The total spin of the ground state of a Heisenberg magnet on a graph of nine sites and 14 bonds

Site i has spin sᵢ and spin vector Sᵢ (ħ = 1). How large can the total spin of a ground state be, and how much does a larger spin cost?
  (a) H = 3S₁·S₂ + S₂·S₃ + S₂·S₄ + S₂·S₅ + S₂·S₆ + S₃·S₄ + S₃·S₅ + 2S₃·S₆ + S₄·S₅ + S₄·S₆ + 3S₄·S₇ + S₅·S₆ + 3S₅·S₈ + 3S₆·S₉, with all spins 1/2
  (b) H = S₁·S₂ + S₂·S₃ + S₂·S₄ + S₂·S₅ + S₂·S₆ + S₃·S₄ + S₃·S₅ + S₃·S₆ + S₄·S₅ + S₄·S₆ + S₄·S₇ + S₅·S₆ + S₅·S₈ + S₆·S₉, with all spins 1/2

Bounds are rounded outwards (lower ones down, upper ones up). Percentages come from the rounded numbers as printed.

(a) First take −a + 2b, where a = (1,2)(3,6)(4,7)(5,8), b = (1,2)(4,7)(5,8)(6,9) are products of singlets (↑↓ − ↓↑)/√2, with the free spin up. Between two of them, Sᵢ·Sⱼ is −3/4 or 3/4 times the overlap if their bonds link i to j in an odd or even number of steps, and otherwise 0. So
  ⟨a|H|a⟩ = (3/4)(−3 − 2 − 3 − 3) = −33/4
  ⟨a|b⟩ = −1/2, ⟨a|H|b⟩ = (−3/8)(−3 − 2 − 3 − 3 − 3) = 21/4
  ⟨b|H|b⟩ = (3/4)(−3 − 3 − 3 − 3) = −9
and ⟨H⟩ = [−33/4 − 4·(21/4) + 4·(−9)]/[1 − 4·(−1/2) + 4] = −261/28 ≤ −9.3214.

If the spins of two groups of sites add up to p ≥ q, the scalar product of their spin vectors is at least −q(p + 1). Over all pairs of a group with total spin S, Σ Sᵢ·Sⱼ = [S(S+1) − Σ sᵢ(sᵢ+1)]/2. Two groups of sites whose spins add up to p and q have, at total spin S, a scalar product of at least [S(S+1) − p(p+1) − q(q+1)]/2. When a block's field μ equals one of its allowed values of S, S(S+1)/2 − μS is least there. A multiplet of spin 3/2 or more has a member with Σᵢ Sᵢᶻ ≥ 3/2. On it, write H as the sum of the left sides in
  (3/2)(−S₃ᶻ) ≥ −3/4
  3[S₁·S₂ − (S₁ + S₂)ᶻ] ≥ 3[(2 − 2·(3/4))/2 − 1] = −9/4
  3[S₄·S₇ − (S₄ + S₇)ᶻ] ≥ −9/4
  3[S₅·S₈ − (S₅ + S₈)ᶻ] ≥ −9/4
  (1/2)S₆·S₉ ≥ −(1/2)·(1/2)·(3/2) = −3/8
  (3/2)[S₆·S₉ − (S₆ + S₉)ᶻ] ≥ (3/2)[(2 − 2·(3/4))/2 − 1] = −9/8
  S₆·(S₃ + S₉) − (3/2)(S₃ + S₆ + S₉)ᶻ ≥ (15/4 − 3/4 − 2)/2 − 9/4 = −7/4
  S₂·S₃ + S₂·S₄ + S₂·S₅ + S₂·S₆ + S₃·S₄ + S₃·S₅ + S₃·S₆ + S₄·S₅ + S₄·S₆ + S₅·S₆ ≥ (3/4 − 5·(3/4))/2 = −3/2
  3Σᵢ Sᵢᶻ ≥ 9/2
The shared terms add up: −3/2 − 1·(3/2) + 3 = 0 for S₃ᶻ, S₆ᶻ, S₉ᶻ; −3 + 3 = 0 for S₁ᶻ, S₂ᶻ, S₄ᶻ, S₇ᶻ, S₅ᶻ, S₈ᶻ; 1/2 + 3/2 + 1 = 3 for S₆·S₉; 1 + 1 = 2 for S₃·S₆. So its energy is at least −31/4 = −7.75.

Every ground state therefore has spin 1/2, and reaching spin 3/2 costs at least −31/4 + 261/28 = 11/7 ≥ 1.5714. Numerically (uncertified) the two energies are −9.528 and −6.679, so that is 55% of the true cost.

(b) First take −2a + 2b − 2c − d, where a = (1,2)(3,6)(4,7)(5,8), b = (1,2)(4,7)(5,8)(6,9), c = (1,2)(3,4)(5,8)(6,9), d = (1,8)(2,5)(4,7)(6,9). So
  ⟨a|H|a⟩ = (3/4)(−1 − 1 − 1 − 1) = −3
  ⟨a|b⟩ = −1/2, ⟨a|H|b⟩ = (−3/8)(−1 − 1 − 1 − 1 − 1) = 15/8
  ⟨a|c⟩ = 1/4, ⟨a|H|c⟩ = (3/16)(−1 − 1 − 1 + 1 − 1 − 1 − 1) = −15/16
  ⟨a|d⟩ = 1/4, ⟨a|H|d⟩ = (3/16)(−1 − 1 − 1 − 1 − 1 − 1) = −9/8
  ⟨b|H|b⟩ = (3/4)(−1 − 1 − 1 − 1) = −3
  ⟨b|c⟩ = −1/2, ⟨b|H|c⟩ = (−3/8)(−1 − 1 − 1 − 1 − 1) = 15/8
  ⟨b|d⟩ = −1/2, ⟨b|H|d⟩ = (−3/8)(−1 − 1 − 1 − 1 − 1) = 15/8
  ⟨c|H|c⟩ = (3/4)(−1 − 1 − 1 − 1) = −3
  ⟨c|d⟩ = 1/4, ⟨c|H|d⟩ = (3/16)(−1 − 1 − 1 − 1 − 1 − 1) = −9/8
  ⟨d|H|d⟩ = (3/4)(−1 − 1 − 1) = −9/4
and ⟨H⟩ = [4·(−3) − 8·(15/8) + 8·(−15/16) + 4·(−9/8) + 4·(−3) − 8·(15/8) − 4·(15/8) + 4·(−3) + 4·(−9/8) − 9/4]/[4 − 8·(−1/2) + 8·(1/4) + 4·(1/4) + 4 − 8·(−1/2) − 4·(−1/2) + 4 + 4·(1/4) + 1] = −41/12 ≤ −3.4166.

A multiplet of spin 5/2 or more has a member with Σᵢ Sᵢᶻ ≥ 5/2. On it, write H as the sum of the left sides in
  (9/11)[S₁·S₂ − (S₁ + S₂)ᶻ] ≥ (9/11)[(2 − 2·(3/4))/2 − 1] = −27/44
  (9/11)[S₄·S₇ − (S₄ + S₇)ᶻ] ≥ −27/44
  (9/11)[S₅·S₈ − (S₅ + S₈)ᶻ] ≥ −27/44
  (9/11)[S₆·S₉ − (S₆ + S₉)ᶻ] ≥ −27/44
  (2/11)[S₂·(S₁ + S₃) − (3/2)(S₁ + S₂ + S₃)ᶻ] ≥ (2/11)[(15/4 − 3/4 − 2)/2 − 9/4] = −7/22
  (2/11)[S₄·(S₃ + S₇) − (3/2)(S₃ + S₄ + S₇)ᶻ] ≥ −7/22
  (2/11)[S₅·(S₃ + S₈) − (3/2)(S₃ + S₅ + S₈)ᶻ] ≥ −7/22
  (2/11)[S₆·(S₃ + S₉) − (3/2)(S₃ + S₆ + S₉)ᶻ] ≥ −7/22
  (9/11)[S₂·S₃ + S₂·S₄ + S₂·S₅ + S₂·S₆ + S₃·S₄ + S₃·S₅ + S₃·S₆ + S₄·S₅ + S₄·S₆ + S₅·S₆] ≥ (9/11)(3/4 − 5·(3/4))/2 = −27/22
  (2/11)[S₂·S₄ + S₂·S₅ + S₂·S₆ + S₄·S₅ + S₄·S₆ + S₅·S₆] ≥ (2/11)(0 − 4·(3/4))/2 = −3/11
  (12/11)Σᵢ Sᵢᶻ ≥ 30/11
Here 9/11 + 2/11 = 1 for S₁·S₂, S₄·S₇, S₅·S₈, S₆·S₉, S₂·S₄, S₂·S₅, S₂·S₆, S₄·S₅, S₄·S₆, S₅·S₆; −9/11 − (2/11)·(3/2) + 12/11 = 0 for S₁ᶻ, S₂ᶻ, S₄ᶻ, S₇ᶻ, S₅ᶻ, S₈ᶻ, S₆ᶻ, S₉ᶻ; 2/11 + 9/11 = 1 for S₂·S₃, S₃·S₄, S₃·S₅, S₃·S₆; −(2/11)·(3/2) − (2/11)·(3/2) − (2/11)·(3/2) − (2/11)·(3/2) + 12/11 = 0 for S₃ᶻ. So its energy is at least −5/2 = −2.5.

Every ground state therefore has spin at most 3/2, and reaching spin 5/2 costs at least −5/2 + 41/12 = 11/12 ≥ 0.9166. Numerically the two energies are −3.703 and −1.797, so that is 48% of the true cost.